Lowest level of a quantum-well structure with 200 meV barriers

In this cross-section the outer rectangles reach to infinity. The inner columns are 3, 6 and 8 nm wide, and the inner rows, from the top, 4, 3 and 4 nm high.

  1    2    3    4    5
  6   [7]  [8]   9   10
 11  [12] [13] [14]  15
[16] [17] [18] [19]  20
 21   22  [23]  24   25

Brackets mark the well material, with V = 0 and effective mass m = 0.1. Elsewhere V = 200 meV and m = 0.1. Bound the lowest level E of −∇·c∇ + V in the plane, where c = (38.1/m) meV·nm², and its binding energy below the continuum of the quantum wells. Then bound the probabilities of some well-occupied rectangles.

Bounds, including those on the binding energy and probabilities, are rounded outwards (lower ones down, upper ones up). Gaps, binding energies and the probabilities' ranges come from the printed bounds.

In meV and nm, c = 381.0 throughout. Motion along any one column or row costs at least that line's one-dimensional lowest level ε.

line | well widths | ε ≥
column 1, 6, 11, 16, 21 | 4 nm | 77.2
column 2, 7, 12, 17, 22 | 11 nm | 19.7
column 3, 8, 13, 18, 23 | unbounded | 0
column 4, 9, 14, 19, 24 | 7 nm | 38.6
column 5, 10, 15, 20, 25 | no well | 200
row 1, 2, 3, 4, 5 | no well | 200
row 6, 7, 8, 9, 10 | 9 nm | 26.8
row 11, 12, 13, 14, 15 | 17 nm | 9.6
row 16, 17, 18, 19, 20 | unbounded | 0
row 21, 22, 23, 24, 25 | 6 nm | 47.6

The outermost lines put the continuum's edge between 47.6462 and 47.6463. With ε as the potential along the other axis, and c throughout, the adiabatic bound is E ≥ 20.8 by columns and 23.2 by rows. Hard walls around a 9×11 nm rectangle give E ≤ 381.0×202π²/9801 ≤ 77.6, too high to show binding.

Hersch's method gives each shared border its own number p, and adds p∫ψ² over that border to the energy on one side and −p∫ψ² on the other, which changes nothing in total. Each rectangle then separates into intervals with these Robin coefficients at their ends (c∂ψ/∂n + pψ = 0), and E is at least the lowest rectangle's level. The table gives each interval's two coefficients and its ground state, with rounded constants and coordinates measured within the rectangle, and adds up the exact levels, each rounded down.

rectangle | x ends: ground state | y ends: ground state | level ≥
1 | (open, −176): exp(0.462x) | (−184, open): exp(−0.483y) | 200 − 81.4 − 88.9 = 29.7
2 | (176, −52): sin(0.185x + 0.38) | (−264, open): exp(−0.693y) | 200 + 12.9 − 183.0 = 29.9
3 | (52, 182): sin(0.260(6−x) + 0.50) | (−272, open): exp(−0.714y) | 200 + 25.6 − 194.2 = 31.4
4 | (−182, 96): cosh(0.478(8−x) + 0.59) | (−176, open): exp(−0.462y) | 200 − 87.0 − 81.4 = 31.6
5 | (−96, open): exp(−0.252x) | (−234, open): exp(−0.614y) | 200 − 24.2 − 143.8 = 32.0
6 | (open, −260): exp(0.682x) | (−48, 184): sin(0.138(4−y) + 0.28) | 200 − 177.5 + 7.2 = 29.7
7 | (260, −54): sin(0.231x + 0.33) | (−50, 264): sin(0.167(4−y) + 0.24) | 20.4 + 10.6 = 31.0
8 | (54, 148): sin(0.252(6−x) + 0.57) | (−60, 272): sin(0.123(4−y) + 0.17) | 24.1 + 5.7 = 29.8
9 | (−148, 118): cosh(0.389(8−x) + 1.1) | (−206, 176): cosh(0.542(4−y) + 1.3) | 200 − 57.6 − 111.9 = 30.5
10 | (−118, open): exp(−0.310x) | (−224, 234): sinh(0.588(4−y) + 1.9) | 200 − 36.6 − 131.6 = 31.8
11 | (open, −216): exp(0.567x) | (−120, 48): cosh(0.353(3−y) + 0.37) | 200 − 122.5 − 47.5 = 30.0
12 | (216, −48): sin(0.228x + 0.38) | (−12, 50): cos(0.163y + 0.19) | 19.7 + 10.0 = 29.7
13 | (48, 54): cos(0.198x − 0.57) | (−6, 60): cos(0.198y + 0.079) | 14.9 + 14.8 = 29.7
14 | (−54, 278): sinh(0.110(8−x) + 0.15) | (−18, 206): sin(0.302(3−y) + 0.51) | −4.6 + 34.7 = 30.1
15 | (−278, open): exp(−0.730x) | (−26, 224): sin(0.293(3−y) + 0.46) | 200 − 202.9 + 32.7 = 29.8
16 | (open, −114): exp(0.299x) | (236, 120): sin(0.410y + 0.58) | −34.2 + 64.1 = 29.9
17 | (114, −56): sin(0.0766x + 0.25) | (150, 12): cos(0.271y − 0.97) | 2.2 + 27.9 = 30.1
18 | (56, 48): cos(0.200x − 0.63) | (64, 6): cos(0.197y − 0.71) | 15.1 + 14.7 = 29.8
19 | (−48, 282): sinh(0.0797(8−x) + 0.11) | (180, 18): sin(0.294y + 0.56) | −2.5 + 32.8 = 30.3
20 | (−282, open): exp(−0.740x) | (242, 26): sin(0.326y + 0.47) | 200 − 208.8 + 40.4 = 31.6
21 | (open, −94): exp(0.247x) | (open, −236): exp(0.619y) | 200 − 23.2 − 146.2 = 30.6
22 | (94, −198): cosh(0.535x + 0.50) | (open, −150): exp(0.394y) | 200 − 109.3 − 59.1 = 31.6
23 | (198, 180): sin(0.328x + 0.56) | (open, −64): exp(0.168y) | 41.0 − 10.8 = 30.2
24 | (−180, 78): cosh(0.473(8−x) + 0.46) | (open, −180): exp(0.472y) | 200 − 85.2 − 85.1 = 29.7
25 | (−78, open): exp(−0.205x) | (open, −242): exp(0.635y) | 200 − 16.0 − 153.8 = 30.2

Hence E ≥ 29.7, set by rectangles 1, 6, 12, 13 and 24. Subdividing tightens this. Each row below uses the optimal p on its grid for the lower bound, and Rayleigh–Ritz with piecewise biquadratic functions for the upper one. Those end in exponential tails.

parts per inner side | per open side | numbers p | lower | upper | gap/binding | time
1 | 1 | 40 | 30.08 | 32.21 | 13% | 10 ms
2 | 2 | 180 | 30.59 | 31.02 | 2.6% | 30 ms
4 | 4 | 760 | 30.80 | 30.92 | 0.72% | 90 ms
8 | 8 | 3120 | 30.873 | 30.903 | 0.18% | 0.5 s
16 | 17 | 13284 | 30.8943 | 30.9015 | 0.043% | 3.2 s

It binds by 16.7447 to 16.7520 meV (the table divides by the first), where the adiabatic bound allows 24.5 and the certificate 18.0.

Add a potential ±v where the ground state has probability P. As a trial state it gives E(±v) ≤ E ± vP, so with E ≤ 30.9015, Hersch's lower bounds on E(+v) and E(−v) confine P.

place | v | E(+v) ≥ | E(−v) ≥ | proved range of P | best trial state
18 | 2 | 31.4061 | 30.3302 | 25.2% to 28.6% | 26.9%
13 | 2 | 31.2702 | 30.4686 | 18.4% to 21.7% | 20.1%
23 | 2 | 31.0856 | 30.6451 | 9.2% to 12.9% | 11.0%
19 | 2 | 31.0553 | 30.6837 | 7.6% to 10.9% | 9.3%
the barrier | 5 | 31.0625 | 30.6796 | 3.2% to 4.5% | 3.8%